Two electrons in an elliptic quantum dot

Two electrons in a trap with frequencies 1 and 3 have the relative Hamiltonian H = p² + ¼[x² + 9y²] + λ/r on ℝ², in oscillator units, with λ = 20. E₁ ≤ E₂ ≤ … are its singlet levels that are odd in x and odd in y.

Bounds, including ρ, are rounded outwards (lower ones down, upper ones up). Gaps come from the printed numbers.

At λ = 0, the levels (i + ½) + 3(j + ½), with i odd and j odd, begin with 6 at (1, 1), 8 at (3, 1), 10 at (5, 1), 12 at (1, 3), 12 at (7, 1), 14 at (3, 3), 14 at (9, 1), 16 at (5, 3), 16 at (11, 1) and 18 at (1, 5). The tangent 20/r ≥ 30/3.51 − 10r²/3.51³ takes 0.9250 off each squared trap frequency, leaving modes 0.2739 and 2.8417. So E₁ ≥ 13.220 from 8.5470 + 1.5 × 0.2739 + 1.5 × 2.8417 and E₂ ≥ 13.768 from 8.5470 + 3.5 × 0.2739 + 1.5 × 2.8417.

Trial functions are rᵏ sin lθ exp(−0.425r²), with θ the angle from the x axis and |l| ≤ k ≤ D. H sends rᵏ to (l² − k²)rᵏ⁻² + λrᵏ⁻¹ + (1.7k + 1.7)rᵏ + (1.5275 − 2 cos²θ)rᵏ⁺², and between l = 2, 4 and 6, cos²θ has diagonal 1/2, 1/2, 1/2 and couplings 1/4 and 1/4.

Levels rise with λ, and if Eₙ₊₁ ≥ ρ, a state with mean η < ρ and variance σ² proves Eₙ ≥ η − σ²/(ρ − η). So start from E₁₀ ≥ 18, and raise λ while the Ritz value of E₉ (D = 28) stays under that.
λ | Ritz values just below η | η − σ²/(ρ − η) | from here on
5 | 14.35, 15.66, 16.05, 17.54 | 17.8562 − 0.0046/(18 − 17.8562) | E₉ ≥ 17.824
5.5 | 14.00, 14.56, 15.83, 16.25 | 17.696365 − 0.02112/(17.824 − 17.696365) | E₈ ≥ 17.53
8.5 | 13.35, 15.05, 15.75, 16.81 | 17.3915 − 0.00091/(17.53 − 17.3915) | E₇ ≥ 17.384
10 | 12.24, 13.90, 15.58, 16.31 | 17.2945 − 0.0064/(17.384 − 17.2945) | E₆ ≥ 17.222
12.5 | 11.50, 13.14, 14.78, 16.43 | 17.1839 − 0.00012/(17.222 − 17.1839) | E₅ ≥ 17.18
14.5 | 12.17, 13.81, 15.46 | 17.0952 − 0.0021/(17.18 − 17.0952) | E₄ ≥ 17.07
19.5 | 13.72, 15.38 | 17.0407 − 0.00065/(17.07 − 17.0407) | E₃ ≥ 17.018

At λ = 20, take ρ = 17.018. On the lowest two Ritz vectors, each negative eigenvalue μ of H − ρ against (H − ρ)² gives one of Lehmann's lower bounds ρ + 1/μ, from E₂ down. E₁'s gap is relative to its Coulomb shift 7.86.
D | functions | E₂ | E₁ | σ² for E₁ | gap | time
4 | 4 | [10.64, 21.03] | ≤ 16.042 | 6.2 | – | 8 ms
6 | 9 | [13.88, 18.28] | ≤ 14.789 | 3.7 | – | 10 ms
8 | 16 | [14.13, 16.89] | [−26.47, 14.23] | 2.1 | 518% | 10 ms
12 | 36 | [14.39, 15.79] | [13.45, 13.90] | 0.41 | 5.7% | 20 ms
16 | 64 | [15.29, 15.56] | [13.853, 13.866] | 0.033 | 0.17% | 40 ms
24 | 144 | [15.52756, 15.52842] | [13.863862, 13.863875] | 3.6×10⁻⁵ | 0.00017% | 0.12 s
32 | 256 | [15.52837523, 15.52837582] | [13.863873102, 13.863873107] | 1.3×10⁻⁸ | 6.4×10⁻⁸% | 0.22 s
Neither 8 nor 13.768 could have served as Temple's ρ for E₁. E₁'s trial state has weights 0.2393, 0.3868, 0.2436, 0.0949, 0.0274, 0.0064, 0.0013, 0.0002 in l = 2, 4, 6, 8, 10, 12, 14, 16, and under 0.0001 in each other l.